Weighted Anderson clusters for the spin-5/2 Heisenberg J₁–J₂ chain

Each site n ∈ ℤ has a spin Sₙ of length 5/2 (ħ = 1), and

H = Σₙ [Sₙ·Sₙ₊₁ + 2 Sₙ·Sₙ₊₂].

Bound the ground-state energy per site, e, by sharing each coupling among its copies in a finite cluster, equally and then optimally.

Gaps come from the printed, rounded bounds. A tiny safety margin can put a bound just below a level that is a round number.

If the translates of K add up to H, then e is at least K's lowest level. All bounds are verified and rounded outwards. On S₁…S₄, equal shares give

K = (1/3) (S₁·S₂ + S₂·S₃ + S₃·S₄) + S₁·S₃ + S₂·S₄.

The lowest sectors of K begin at −18.7011 for total spin 0 (6 multiplets), −17.986 for 1 (15), −16.580 for 2 (21) and −14.488 for 3 (24). So e ≥ −18.702.

The lowest multiplet has ⟨S₁·S₂⟩ = −5.57, ⟨S₂·S₃⟩ = 5.17 and ⟨S₃·S₄⟩ = −5.57. To first order, moving part of a positive coupling to a copy with a higher mean raises the level. Optimizing and rounding gives

K = 0.25 S₁·S₂ + 0.5 S₂·S₃ + 0.25 S₃·S₄ + S₁·S₃ + S₂·S₄.

The lowest sectors of K begin at −17.50000 for total spin 0, −17.096 for 1, −15.901 for 2 and −13.975 for 3. So e ≥ −17.50001. This cluster's −17.5 in the table below was confirmed in exact arithmetic.

Matrix-product states of bond dimension χ give e ≤ −13.312 (χ = 2), −14.061 (χ = 4), −14.346 (χ = 8), −14.438 (χ = 16), −14.518 (χ = 32) and −14.549 (χ = 48). The table has each cluster's lower bound with equal shares, that level's total spin, and the bound with optimized shares. A gap is the distance to −14.549 as a fraction of |e| ≈ 14.549.

cluster | states | equal shares | total spin | gap | optimized | gap | time
S₁S₂S₃ | 216 | −17.5 | 5/2 | 20% | −17.5 | 20% | 0.01 s
S₁…S₄ | 1296 | −18.702 | 0 | 29% | −17.5 | 20% | 0.04 s
S₁…S₅ | 7776 | −16.232 | 5/2 | 12% | −15.426 | 6.0% | 0.3 s

So −15.426 ≤ e ≤ −14.549. The lower bound comes from the row S₁…S₅, by a separate certificate that is not printed. On S₁…S₄ optimizing gains 1.202. With the rest kept equal, reweighting Sₙ·Sₙ₊₁ alone recovers over 99.9% of the unrounded gain; Sₙ·Sₙ₊₂ alone, under 0.1%.

On S₁…S₅, the rounded shares below, listed from left to right, prove e ≥ −15.428. This cluster's −15.426 in the table above uses the shares before rounding. At the optimum, some state of the lowest level gives all copies of a term one mean. The means are uncertified.

term | copies' means at equal shares | new shares | common mean at the optimum | trial state
Sₙ·Sₙ₊₁ | −1.47, −0.22, −0.22, −1.47 | 0.22, 0.28, 0.28, 0.22 | −0.871 | −0.451
Sₙ·Sₙ₊₂ | −7.27, −8.54, −7.27 | 0.98, 0.04, 0.98 | −7.277 | −7.050

Periodic rings have the uncertified energies per site −10.5168 for 5 sites (above [−15.426, −14.549]) and −11.3724 for 6 (above).

With coupling J on Sₙ·Sₙ₊₂, the cluster S₁…S₄ has these rounded best shares. The upper bounds use χ ≤ 16.

J | equal-share bound | shares of Sₙ·Sₙ₊₁ | Sₙ·Sₙ₊₂ | e ≥ | e ≤
0.5 | −6.711 | 0.25, 0.5, 0.25 | 0.25, 0.25 | −5.875 | −5.474
1 | −10.505 | 0.25, 0.5, 0.25 | 0.5, 0.5 | −9.107 | −7.827
3 | −27.146 | 0.25, 0.5, 0.25 | 1.5, 1.5 | −26.25 | −21.530
4 | −35.704 | 0.25, 0.5, 0.25 | 2, 2 | −35 | −28.650